13 spin-polarized electrons in a three-dimensional parabolic dot

N = 13 spin-polarized electrons have H = Σ½(pᵢ² + rᵢ²) + ΣV(rᵢⱼ) on ℝ³, in oscillator units, with V = 4/r for each of 78 pair distances r. This is Hooke's atom with ω = 1/16 in atomic units. E is the ground-state energy.

Bounds are rounded outwards (lower ones down, upper ones up). Gaps come from the printed numbers.

Filling shells gives 1 × 1.5 + 3 × 2.5 + 6 × 3.5 + 3 × 4.5 = 43.5 for V = 0, of which 42 is internal. Keeping fractions x of the internal kinetic energy and y of the trap leaves 42√(xy).

Tangent: convexity in r² gives 1/r ≥ 3/(2 × 4) − r²/(2 × 4³). Over 78 pairs that uses 13 × 4/4³ = 0.81250 of the trap, so E ≥ 1.5 + 42√0.18750 + 468/4, at least 136.68.

Pairs: give them 0.4 of the kinetic energy and 0.89 of the trap, as 0.8p²/13 + 0.89r²/26 + 4/r each. Its levels are certified to be at least 1.6348 in odd states. So E ≥ 1.5 + 42√(0.6 × 0.11) + 78 × 1.6348 ≥ 139.80. Giving them everything, as Hall and Post do, yields 139.21.

Onsager: centre a countercharge 13 on the centre of mass, ρ = 0, filling a ball of radius 4. Its potential is at least 19.5(1 − ρ²/48)/4, and its self-energy is 101.4/4. Spreading each electron in a ball of radius 4/∛13 costs at most 0.9∛13/4. As field energy is positive, ΣV + 0.81250 × ½Σρᵢ² ≥ 4 × (38.025 − 6.878) up to rounding, so E ≥ 1.5 + 42√0.18750 + 124.588, at least 144.27.

From above, average the C(10, 3) determinants of least quanta at internal frequency Ω. By relative quanta q, with 1/r in units of √(Ω/2π):
q | pairs | ⟨1/r⟩ | product
1 | 701/16 | 4/3 | 58.417
3 | 235/8 | 1 | 29.375
5 | 77/16 | 5/6 | 4.010
The sum is 91.802, so the energy is 1.5 + 21(Ω + 1/Ω) + 146.495√Ω, and Ω = 0.39 gives E ≤ 155.03.

Relative to the shift 155.03 − 43.5, the gaps are 16% for the tangent, 14% for pairs and 9.6% for Onsager, so 144.27 ≤ E ≤ 155.03.

For other N:
N | free | tangent point | tangent bound | radius | Onsager | Ω | upper
6 | 16 | 3.25 | 37.14 | 3.25 | 37.25 | 0.5 | 41.07
12 | 39 | 3.9 | 119.41 | 3.9 | 125.44 | 0.4 | 135.09
14 | 48 | 4.1 | 154.80 | 4.05 | 164.15 | 0.38 | 175.96
26 | 108 | 4.9 | 435.73 | 4.9 | 477.83 | 0.31 | 503.10